Is Seidl's plan optimal for four electrons with a softened Coulomb repulsion?

On a continuous line, the unit cells from x = 0 to 10 have constant densities ρ = A 0.6, B 0.5, C 0.2, D 0.2, E 0.4, F 0.6, G 0.6, H 0.5, J 0.2, K 0.2. Pairs at distance d repel with w = 1/√(d² + 2.25). V is the least mean repulsion of any plan, a joint distribution of the 4 positions with density ρ.

Bounds on V are rounded outwards (lower ones down, upper ones up), and percentages come from the printed numbers. Numbers after “at least” are rounded down, and those after “within” up, as is the constant κ.

With ∫xρ = 18.6 and ∫x²ρ ≈ 117.53, the mean d² of a pair is at most (2/3)(117.53 − 345.96/4) ≈ 20.7, which would need a fixed centre of mass. As w is falling and convex in d², V ≥ 1.252.

The running totals of ρ are 0.6, 1.1, 1.3, 1.5, 1.9, 2.5, 3.1, 3.6, 3.8, 4. Seidl's plan puts particles where they reach t, t + 1, t + 2 and t + 3, for t uniform in (0, 1), moving linearly through
t | positions | repulsion, at the unrounded positions
0 | 0, 1.8, 5.17, 6.83 | 1.663
0.1 | 0.17, 2, 5.33, 7 | 1.662
0.3 | 0.5, 3, 5.67, 7.4 | 1.649
0.5 | 0.83, 4, 6, 7.8 | 1.683
0.6 | 1, 4.25, 6.17, 8 | 1.686
0.8 | 1.4, 4.75, 6.5, 9 | 1.588
0.9 | 1.6, 5, 6.67, 9.5 | 1.551
1 | 1.8, 5.17, 6.83, 10 | 1.511
Integrating over t gives V ≤ 1.63419. The plan would be optimal if w were convex in d, but w is concave below d ≈ 1.06. The tangent at d = 1.91 stays under w down to 0, and using it on that stretch makes w convex and gives V ≥ 1.63321. The two differ because neighbours come within 1.67.

A plan on cell centres becomes a continuous one, with the same distances, when all particles slide together across their cells. This one gives V ≤ 1.672:
probability | cells | d | repulsion, rounded
0.1 | ABFG | 1, 5, 6, 4, 5, 1 | 0.555 + 0.192 + 0.162 + 0.234 + 0.192 + 0.555 = 1.890
0.2 | ACFH | 2, 5, 7, 3, 5, 2 | 0.400 + 0.192 + 0.140 + 0.298 + 0.192 + 0.400 = 1.622
0.2 | ADFH | 3, 5, 7, 2, 4, 2 | 0.298 + 0.192 + 0.140 + 0.400 + 0.234 + 0.400 = 1.664
0.1 | AEGH | 4, 6, 7, 2, 3, 1 | 0.234 + 0.162 + 0.140 + 0.400 + 0.298 + 0.555 = 1.789
0.2 | BEGJ | 3, 5, 7, 2, 4, 2 | 0.298 + 0.192 + 0.140 + 0.400 + 0.234 + 0.400 = 1.664
0.1 | BEGK | 3, 5, 8, 2, 5, 3 | 0.298 + 0.192 + 0.123 + 0.400 + 0.192 + 0.298 = 1.503
0.1 | BFGK | 4, 5, 8, 1, 4, 3 | 0.234 + 0.192 + 0.123 + 0.555 + 0.234 + 0.298 = 1.636

For a lower bound, take any plan and round each coordinate up or down at random, independently and without bias, to a mesh of spacing h. That adds a variance of h²/6 on average, so if w″ ≤ κ the repulsion rises by at most κh²/6 for each pair, or κh² in all. Here w″ peaks at d² = 3.375, and κ = 0.06 suffices. Whatever the plan, each cell's weight goes equally to its ends, giving node occupations m. So for any potential u on the nodes, the rounded plan costs at least the mesh bound, Σmu + min(repulsion − Σu), minimized over all their configurations. For h = 1, with an optimal u rounded:
x = 0, 1, 2, 3, 4, 5, 6, 7, 8, 9, 10: m = 0.3, 0.55, 0.35, 0.2, 0.3, 0.5, 0.6, 0.55, 0.35, 0.2, 0.1; u = 0.119, 0.272, 0.383, 0.426, 0.468, 0.601, 0.624, 0.542, 0.322, 0.161, 0
Rounded down, Σmu is 1.6628 and the minimum is −0.0246, with particles at 0, 3, 6 and 7.

Finer meshes, with upper bounds from sliding plans across cells of side h (the best of which stands for V in gap/V), give
h | nodes | mesh bound | κh², rounded up | V ≥ | V ≤ | gap/V | time
1 | 11 | 1.638 | 0.060 | 1.578 | 1.672 | 5.8% | 0.01 s
1/2 | 21 | 1.6339 | 0.0150 | 1.6189 | 1.6453 | 1.6% | 0.02 s
1/4 | 41 | 1.6344 | 0.0038 | 1.6306 | 1.6365 | 0.36% | 0.1 s
1/8 | 81 | 1.63416 | 0.00094 | 1.63322 | 1.63484 | 0.099% | 1 s
1/16 | 161 | 1.63419 | 0.00024 | 1.63395 | 1.63434 | 0.024% | 15 s

The best of these bounds are 1.63395 ≤ V ≤ 1.63419, so Seidl's plan is within 0.015%, but not proved optimal. Changing the range in w = 1/√(d² + s), and taking the better of the mesh h = 1/8 and the bounds from Seidl's plan:
s | V ≥ | V ≤ | Seidl's plan | which is
0.25 | 1.8674 | 1.8675 | 1.8675 | optimal, as the tangent at d = 0.64 leaves w unchanged at all its distances
1 | 1.7642 | 1.7643 | 1.7643 | optimal, as the tangent at d = 1.28 leaves w unchanged at all its distances
6.25 | 1.379299 | 1.379821 | 1.380038 | too high by at least 0.015%
20.25 | 1.00454 | 1.00466 | 1.01173 | too high by at least 0.70%